Order of two Bloch levels at M in a hexagonal lattice with space group P6₃22

A particle in the infinite continuum has H = −∇² + V, with

V = −0.1 C₁ + 0.1 C₂ − 0.1 C₃
C₁ = cos x + cos y + cos(x − y)
C₂ = [sin(2x − y) − sin(x − 2y) − sin(x + y)] cos z
C₃ = [sin 2x − sin 2y − sin(2x − 2y)] sin z

The coordinates are the phases bᵢ·r of the cell's reciprocal basis, so ∇² = ∂x² + ∂x∂y + ∂y² + 1.5∂z², with energies in units of ħ²b₁²/2m. Reciprocal vectors G = (h, j, l) have integer entries, and |G|² = h² + hj + j² + 1.5l².

At Bloch vector k = (1/2, 0, 0), sector A is odd under (x, y, z) → (−x, −x + y, −z) and (−x, −y, z + π). Sector B is even under (−x, −x + y, −z) and (−x, −y, z + π). Bound their lowest levels, E_A and E_B, and Δ = E_B − E_A.

Bounds are rounded outwards (lower ones down, upper ones up), and each term in a sum's upper bound is rounded up. Percentages, and bounds on Δ for this V, come from the printed numbers.

Term by term V ≥ −(0.1×3 + 0.1×3 + 0.1×3) = −0.9, and subdividing the cell proves V ≥ v = −0.344.

Sector A has symmetrized waves of kinetic energy 0.25, 1.75, 1.75, …, of which ten are needed.

function | kinetic energy t | mean square
f₁ = sin(x/2) | 0.25 | 1/2
f₂ = sin(3x/2 − y) + sin(x/2 + y) | 1.75 | 1
f₃ = sin(3x/2) | 2.25 | 1/2
f₄ = cos(3x/2 − y) cos z − cos(x/2 + y) cos z | 3.25 | 1/2
f₅ = cos(3x/2) sin z | 3.75 | 1/4
f₆ = cos(3x/2 − 2y) cos z − cos(x/2 − 2y) cos z | 4.75 | 1/2
f₇ = cos(3x/2 − 2y) sin z + cos(x/2 − 2y) sin z | 4.75 | 1/2
f₈ = cos(5x/2 − y) cos z − cos(3x/2 + y) cos z | 6.25 | 1/2
f₉ = cos(5x/2 − 2y) sin z + cos(x/2 + 2y) sin z | 6.75 | 1/2
f₁₀ = cos(5x/2) sin z | 7.75 | 1/4

C₁f₁ = −(1/2) f₁ + (1/2) f₂ + (1/2) f₃
C₂f₁ = (1/2) f₄ + (1/2) f₆ − (1/2) f₈
C₃f₁ = (1/2) f₅ − (1/2) f₇ + (1/2) f₉ − (1/2) f₁₀
Vf₁ = 0.05 f₁ − 0.05 f₂ − 0.05 f₃ + 0.05 f₄ − 0.05 f₅ + 0.05 f₆ + 0.05 f₇ − 0.05 f₈ − 0.05 f₉ + 0.05 f₁₀

So f₁ has energy θ = 0.25 + 0.05 = 0.3, and squared couplings (after normalization) w₂ = 0.05²×2 = 0.005, w₃ = 0.05² = 0.0025, w₄ = 0.05² = 0.0025, w₅ = 0.05²/2 = 0.00125, w₆ = 0.05² = 0.0025, w₇ = 0.05² = 0.0025, w₈ = 0.05² = 0.0025, w₉ = 0.05² = 0.0025 and w₁₀ = 0.05²/2 = 0.00125. Orthogonal to f₁, H ≥ t + v ≥ 1.75 − 0.344 = 1.406. By the Schur complement, any E below 1.406 with Σ w/(t + v − E) ≤ θ − E is a lower bound. At E = 0.2903 the sum is 0.005/1.1157 + 0.0025/1.6157 + 0.0025/2.6157 + 0.00125/3.1157 + 0.005/4.1157 + 0.0025/5.6157 + 0.0025/6.1157 + 0.00125/7.1157 ≤ 0.00449 + 0.00155 + 0.00096 + 0.00041 + 0.00122 + 0.00045 + 0.00041 + 0.00018 = 0.00967, and θ − E = 0.0097, so E_A ≥ 0.2903. Temple's inequality, with variance Σw = 0.0225 and the second level at least 1.406, gives 0.3 − 0.0225/1.106 ≥ 0.2796. V averages 0 in f₂, so f₁ + u f₂ has energy (0.3 − 0.2 u + 3.5 u²)/(1 + 2 u²), and u = 0.034 gives E_A ≤ 0.2966.

Sector B starts at t = 0.25, 0.75, 1.75, …, of which eleven are needed.

function | t | mean square
g₁ = cos(x/2) | 0.25 | 1/2
g₂ = cos(x/2 − y) | 0.75 | 1/2
g₃ = cos(3x/2 − y) + cos(x/2 + y) | 1.75 | 1
g₄ = cos(3x/2) | 2.25 | 1/2
g₅ = sin(3x/2 − y) cos z − sin(x/2 + y) cos z | 3.25 | 1/2
g₆ = sin(3x/2) sin z | 3.75 | 1/4
g₇ = sin(3x/2 − 2y) sin z − sin(x/2 − 2y) sin z | 4.75 | 1/2
g₈ = sin(3x/2 − 2y) cos z + sin(x/2 − 2y) cos z | 4.75 | 1/2
g₉ = sin(5x/2 − y) cos z − sin(3x/2 + y) cos z | 6.25 | 1/2
g₁₀ = sin(5x/2 − 2y) sin z + sin(x/2 + 2y) sin z | 6.75 | 1/2
g₁₁ = sin(5x/2) sin z | 7.75 | 1/4

C₁g₁ = (1/2) g₁ + g₂ + (1/2) g₃ + (1/2) g₄
C₂g₁ = (1/2) g₅ − (1/2) g₈ + (1/2) g₉
C₃g₁ = (1/2) g₆ − (1/2) g₇ − (1/2) g₁₀ + (1/2) g₁₁
Vg₁ = −0.05 g₁ − 0.1 g₂ − 0.05 g₃ − 0.05 g₄ + 0.05 g₅ − 0.05 g₆ + 0.05 g₇ − 0.05 g₈ + 0.05 g₉ + 0.05 g₁₀ − 0.05 g₁₁

Here θ = 0.25 − 0.05 = 0.2, and w₂ = 0.1² = 0.01, w₃ = 0.05²×2 = 0.005, w₄ = 0.05² = 0.0025, w₅ = 0.05² = 0.0025, w₆ = 0.05²/2 = 0.00125, w₇ = 0.05² = 0.0025, w₈ = 0.05² = 0.0025, w₉ = 0.05² = 0.0025, w₁₀ = 0.05² = 0.0025 and w₁₁ = 0.05²/2 = 0.00125. E must stay below 0.75 − 0.344 = 0.406. At E = 0.151 the sum is 0.01/0.255 + 0.005/1.255 + 0.0025/1.755 + 0.0025/2.755 + 0.00125/3.255 + 0.005/4.255 + 0.0025/5.755 + 0.0025/6.255 + 0.00125/7.255 ≤ 0.0393 + 0.0040 + 0.0015 + 0.0010 + 0.0004 + 0.0012 + 0.0005 + 0.0004 + 0.0002 = 0.0485, and θ − E = 0.049, so E_B ≥ 0.151. Temple's inequality, with variance Σw = 0.0325, gives 0.2 − 0.0325/0.206 ≥ 0.042. V averages 0 in g₂, so g₁ + u g₂ has energy (0.2 − 0.2 u + 0.75 u²)/(1 + u²), and u = 0.18 gives E_B ≤ 0.183.

So far −0.1456 ≤ Δ ≤ −0.1073, which already puts B lower. Now let P project on a sector's n functions of least kinetic energy, listed above or not. Ritz's upper bound ignores the rest. Schur's lower bound keeps the couplings to them, but lowers V to −0.344 among them. Aronszajn's lowers W = V + 0.344 ≥ 0 to WP(PWP)⁻¹PW, and also bounds the second level, which Temple's inequality needs.

sector | n | Ritz (upper) | Schur | Aronszajn | Temple | (upper − best lower)/splitting | time
A | 1 | 0.3000 | 0.2903 | 0.2905 | 0.2796 | 8.0% | 4 ms
A | 3 | 0.2966 | 0.2910 | 0.2912 | 0.2831 | 4.6% | 4 ms
A | 8 | 0.2942 | 0.2914 | 0.2914 | 0.2848 | 2.4% | 5 ms
A | 20 | 0.29183 | 0.29165 | 0.29165 | 0.29092 | 0.15% | 6 ms
A | 46 | 0.29166324 | 0.29166269 | 0.29166269 | 0.29165744 | 0.00047% | 12 ms
B | 1 | 0.200 | 0.151 | 0.157 | 0.080 | 36% | 3 ms
B | 4 | 0.1781 | 0.1730 | 0.1731 | 0.1479 | 4.2% | 4 ms
B | 9 | 0.1760 | 0.1734 | 0.1735 | 0.1553 | 2.1% | 7 ms
B | 22 | 0.17383 | 0.17362 | 0.17363 | 0.17139 | 0.17% | 7 ms
B | 49 | 0.17363785 | 0.17363734 | 0.17363734 | 0.17362455 | 0.00043% | 14 ms

Hence −0.11802590 ≤ Δ ≤ −0.11802484, and B is lower. Among all the levels at this k (uncertified), E_A is band 2 and E_B is band 1.

First-order perturbation theory gives Δ = −0.1. Second order gives 0.3 − 0.005/1.5 − 0.0025/2 − 0.0025/3 − 0.00125/3.5 − 0.005/4.5 − 0.0025/6 − 0.0025/6.5 − 0.00125/7.5 ≈ 0.29215 for A, which is provably too high, by about 0.41% of |Δ|. For B it gives 0.2 − 0.01/0.5 − 0.005/1.5 − 0.0025/2 − 0.0025/3 − 0.00125/3.5 − 0.005/4.5 − 0.0025/6 − 0.0025/6.5 − 0.00125/7.5 ≈ 0.17215, which is provably too low, by about 1.3% of |Δ|.

With λV in place of V, the two unrounded second-order sums predict Δ ≈ −0.1 λ − 0.02 λ².

λ | predicted | certified Δ
−1 | 0.0800 | [0.0796, 0.0797]
0.25 | −0.0263 | [−0.0263, −0.0262]
0.5 | −0.0550 | [−0.0548, −0.0547]
1 | −0.120 | [−0.119, −0.118]
2 | −0.280 | [−0.262, −0.261]
4 | −0.720 | [−0.560, −0.559]